Closed-walk bounds for the Kitaev model on a 1/4-depleted square lattice, K = (2, 1)

Spins 1/2, with their three Pauli matrices Γ, sit on an infinite square lattice with 1/4 of its sites removed. Its 2D cell has three sites (A1, A2, B), and A2(1,0) is A2 shifted by (1,0) cells. Each cell's four bonds form two symmetry classes:
class 1, K₁ = 2: A1–A2, A1–A2(1,0) (making chains)
class 2, K₂ = 1: A1–B(0,−1), A2–B (making three-site paths)
A site uses a different Γ for each of its bonds in H = Σ K ΓᵢΓⱼ. Bound the ground-state energy per site, e, without assuming a flux sector.

Bounds are rounded outwards (lower ones down, upper ones up), and any percentage after “over” down. Gaps come from the printed bounds.

Kitaev's mapping turns H into free Majorana fermions with conserved bond signs uᵢⱼ = −uⱼᵢ = ±1. For the best signs, e = −⟨|ε|⟩/2, averaged over the eigenvalues ε of Mᵢⱼ = iKuᵢⱼ. Row sums show |ε| ≤ 5. The moments μₙ = ⟨εⁿ⟩ count closed walks, and odd loops cancel against their reverses. Let w₁, w₂ be the mean product of iu around these loops, from −1 (π flux) to 1:
w₁: A1–A2–B–A1(0,1)–A2(1,1)–A1(1,1)–B(1,0)–A2(1,0), one octagon a cell
w₂: A1–A2–B–A1(0,1)–A2(1,1)–A1(1,1)–A2(2,1)–A1(2,1)–B(2,0)–A2(2,0)–A1(1,0)–A2(1,0), one dodecagon a cell
With ΣK² = 9 at A1 and 2 at B,
  μ₂ = 20/3
  μ₄ = 88
  μ₆ = 3968/3
  μ₈ = 63008/3 + (256/3)w₁
  μ₁₀ = 1032320/3 + (12160/3)w₁
  μ₁₂ = 5754688 + 130176w₁ + 2048w₂

Cauchy–Schwarz gives e ≥ −√μ₂/2 ≥ −1.2910. An even polynomial that touches t = |ε| from above at 3/2 and 4 uses more:
  20880 + 13465t² − 680t⁴ + 16t⁶ − 31944t = (2t − 3)²(t − 4)²(145 + 44t + 4t²) ≥ 0.
Averaging gives 31944⟨|ε|⟩ ≤ 215908/3 for any flux. So e ≥ −4907/4356 > −1.1265.

For a trial sector, take u = 1 along each bond as listed, but −1 on A1(0,1)–A2(0,1), repeated by (1,2) and (1,0). Then w₁ = −1 and w₂ = 1, and this sector has μ₄ = 88 and μ₆ = 3968/3. Hölder's inequality gives e ≤ −√(μ₂³/μ₄)/2 ≤ −0.9174, and polynomials under |ε| of degree 8, 12, 16, 20 and 60 give −1.0009, −1.0298, −1.0463, −1.0551 and −1.0723. An uncertified band sum is −1.0738.

Any even polynomial above |ε| on [0, 5] bounds e from below once every loop is given its worst flux. A linear program picks one of each degree, and Sturm's theorem checks it. The last two columns describe the uncertified optimum, and like the gap they use the loop relations.
degree | loop types | e ≥ | with loop relations | relative gap to −1.0723 | touches at t | w₁, w₂
2 | 0 | −1.2910 | −1.2910 | 20% | 2.6 | –
4 | 0 | −1.2038 | −1.2038 | 12% | 2.1, 5.0 | –
6 | 0 | −1.1229 | −1.1229 | 4.7% | 1.3, 3.9 | –
8 | 1 | −1.1121 | −1.1121 | 3.7% | 1.1, 3.8, 5.0 | −1
10 | 1 | −1.0938 | −1.0938 | 2.0% | 0.9, 2.9, 4.1 | −1
12 | 2 | −1.0914 | −1.0903 | 1.7% | 0.8, 2.7, 4.0, 5.0 | −1, 1
14 | 3 | −1.0848 | −1.0837 | 1.1% | 0.7, 2.3, 3.5, 4.2 | −1, 1
16 | 5 | −1.0847 | −1.0825 | 0.95% | 0.7, 2.2, 3.4, 4.1, 5.0 | −1, 1
18 | 8 | −1.0807 | −1.0798 | 0.70% | 0.6, 1.9, 2.9, 3.8, 4.2 | −1, 1
20 | 16 | −1.0806 | −1.0791 | 0.63% | 0.6, 1.8, 2.8, 3.7, 4.2, 5.0 | −1, 1
Two loops of type 1 merge into one of type 2, whose sign is their product. That relation requires −2w₁ − w₂ ≤ 1. Without the relations, the optimum at degree 12 has w₁ = −1 and w₂ = −1, which makes the left side 3.

The best lower bound is the table's entry for degree 20 with loop relations, from a separate polynomial that isn't printed. So −1.0791 ≤ e ≤ −1.0723. At degree 20 with the loop relations, w₁ ≥ 0.35 would force e ≥ −1.0721, so over 32% of those octagons have π flux. The 0.0068 between the bounds is too wide for this energy argument to fix the sign of w₁ or w₂.